Necessary and sufficient conditions for the well r e^(−r) + 4r e^(−2r) to bind

In the continuum in three dimensions, H = −∇² − g v(r) (ħ = 1, mass ½), with v(r) = r e^(−r) + 4r e^(−2r). For angular momenta ℓ = 0, 1, 2, 3, 5, 6 and 8, bound the coupling at which the first bound state appears.

Bounds and their coefficients are rounded outwards (lower bounds down, sufficient couplings up). The table of lower bounds and the errors come from the printed numbers.

With t = ln r and λ = ℓ + ½, a sector binds exactly when some w(t), which stands for √r times the radial function, has ∫(w′² + λ²w²) dt < g∫q w² dt, where q = r²v. Hölder's inequality and the sharp Sobolev inequality on the line then require g^p I(p) ≥ C(2λ)^(2p−1), with I(p) = ∫q^p dt and C = p^p Γ(p)²/((p − 1)^(p−1) Γ(2p)) (Glaser–Martin–Grosse–Thirring). p = 1 is Bargmann's condition.

I(1) = ∫ [r²e^(−r) + 4r²e^(−2r)] dr = 2 + 1 = 3, so g ≥ 2λ/3
I(5/4) = ∫ r^(3/2) (r e^(−r) + 4r e^(−2r))^(5/4) dr ≈ 3.07613, so g ≥ 1.0494λ^(6/5)
I(3/2) = ∫ r²(r e^(−r) + 4r e^(−2r))^(3/2) dr ≈ 3.21897, so g ≥ 1.1713λ^(4/3)
I(2) = ∫ [r⁵e^(−2r) + 8r⁵e^(−3r) + 16r⁵e^(−4r)] dr = 15/8 + 320/243 + 15/32 = 28465/7776 ≈ 3.66062, so g ≥ 1.2070λ^(3/2)
I(3) = ∫ [r⁸e^(−3r) + 12r⁸e^(−4r) + 48r⁸e^(−5r) + 64r⁸e^(−6r)] dr = 4480/2187 + 945/512 + 387072/390625 + 560/2187 ≈ 5.14113, so g ≥ 1.1188λ^(5/3)
I(4) = ∫ [r¹¹e^(−4r) + 16r¹¹e^(−5r) + 96r¹¹e^(−6r) + 256r¹¹e^(−7r) + 256r¹¹e^(−8r)] dr ≈ 7.64259, so g ≥ 1.0319λ^(7/4)
I(6) = ∫ [r¹⁷e^(−6r) + 24r¹⁷e^(−7r) + 240r¹⁷e^(−8r) + 1280r¹⁷e^(−9r) + 3840r¹⁷e^(−10r) + 6144r¹⁷e^(−11r) + 4096r¹⁷e^(−12r)] dr ≈ 18.3301, so g ≥ 0.91883λ^(11/6)
p → ∞ is Hardy's bound. q peaks at r ≈ 2.35, where dq/dr = −r²(r − 3)e^(−r) − 4r²(2r − 3)e^(−2r) vanishes, and q ≤ 6482/3791 gives g ≥ 0.58485λ².

The resulting lower bounds on g are:
ℓ | p = 1 | 5/4 | 3/2 | 2 | 3 | 4 | 6 | ∞
0 | 0.333 | 0.456 | 0.4648 | 0.426 | 0.352 | 0.306 | 0.257 | 0.146
1 | 1.00 | 1.70 | 2.01 | 2.217 | 2.199 | 2.09 | 1.93 | 1.31
2 | 1.66 | 3.15 | 3.97 | 4.77 | 5.152 | 5.128 | 4.92 | 3.65
3 | 2.33 | 4.71 | 6.22 | 7.90 | 9.02 | 9.241 | 9.13 | 7.16
5 | 3.66 | 8.11 | 11.3 | 15.5 | 19.1 | 20.38 | 20.920 | 17.6
6 | 4.33 | 9.91 | 14.2 | 20.0 | 25.3 | 27.3 | 28.41 | 24.7
8 | 5.66 | 13.6 | 20.3 | 29.9 | 39.6 | 43.6 | 46.46 | 42.2

Martin's s-wave condition is g² ∫v dr ∫r²v dr ≥ 1. Here ∫v dr = 1 + 1 = 2 and ∫r²v dr = 6 + 3/2 = 15/2 = 7.5, so g ≥ 0.258.

Any trial w gives a sufficient coupling, the left side's integral over the right's. Calogero's has a kink at r = R, and the Sobolev optimizers are smooth.
ℓ = 0: √min(r/R, R/r) with R = 2.2 gives 1/1.8553, or 0.539. √sech(ln(r/2.1)) gives (3π/8)/2.51018, or 0.4694.
ℓ = 1: min(r/R, R/r)^(3/2) with R = 2.3 gives 3/0.97440, or 3.08. sech(3 ln(r/2.2)/2) gives 4/1.76838, or 2.262.
ℓ = 2: min(r/R, R/r)^(5/2) with R = 2.3 gives 5/0.63948, or 7.82. sech²(5 ln(r/2.3)/4) gives 8/1.54375, or 5.183.
ℓ = 3: min(r/R, R/r)^(7/2) with R = 2.3 gives 7/0.47102, or 14.87. sech³(7 ln(r/2.3)/6) gives (64/5)/1.38124, or 9.2671.
ℓ = 5: min(r/R, R/r)^(11/2) with R = 2.4 gives 11/0.30600, or 36.0. sech⁵(11 ln(r/2.3)/10) gives (512/21)/1.16430, or 20.9405.
ℓ = 6: min(r/R, R/r)^(13/2) with R = 2.4 gives 13/0.26004, or 50.0. sech⁵(13 ln(r/2.3)/10) gives (6656/231)/1.007161, or 28.609.
ℓ = 8: min(r/R, R/r)^(17/2) with R = 2.4 gives 17/0.19976, or 85.2. sech⁸(17 ln(r/2.3)/16) gives (32768/715)/0.970538, or 47.2206.

A validated node count gives the true thresholds, and relative errors are measured from the middle of its interval. The table has them for the better upper bound and for the best finite p above. Its last columns share out the latter's loss, unless that is negligible, between the two inequalities, in the true state (uncertified).
ℓ | between | upper bound's error | p | its error | Hölder's share | Sobolev's
0 | 0.46832 and 0.46833 | 0.23% | 3/2 | 0.75% | 81% | 19%
1 | 2.2446 and 2.2447 | 0.77% | 2 | 1.2% | 61% | 39%
2 | 5.1703 and 5.1704 | 0.24% | 3 | 0.35% | 64% | 36%
3 | 9.25795 and 9.25796 | 0.099% | 4 | 0.18% | 65% | 35%
5 | 20.93331 and 20.93332 | 0.034% | 6 | 0.064% | 66% | 34%
6 | 28.5235 and 28.5236 | 0.30% | 6 | 0.40% | 53% | 47%
8 | 47.21124 and 47.21125 | 0.020% | 6 | 1.6% | 52% | 48%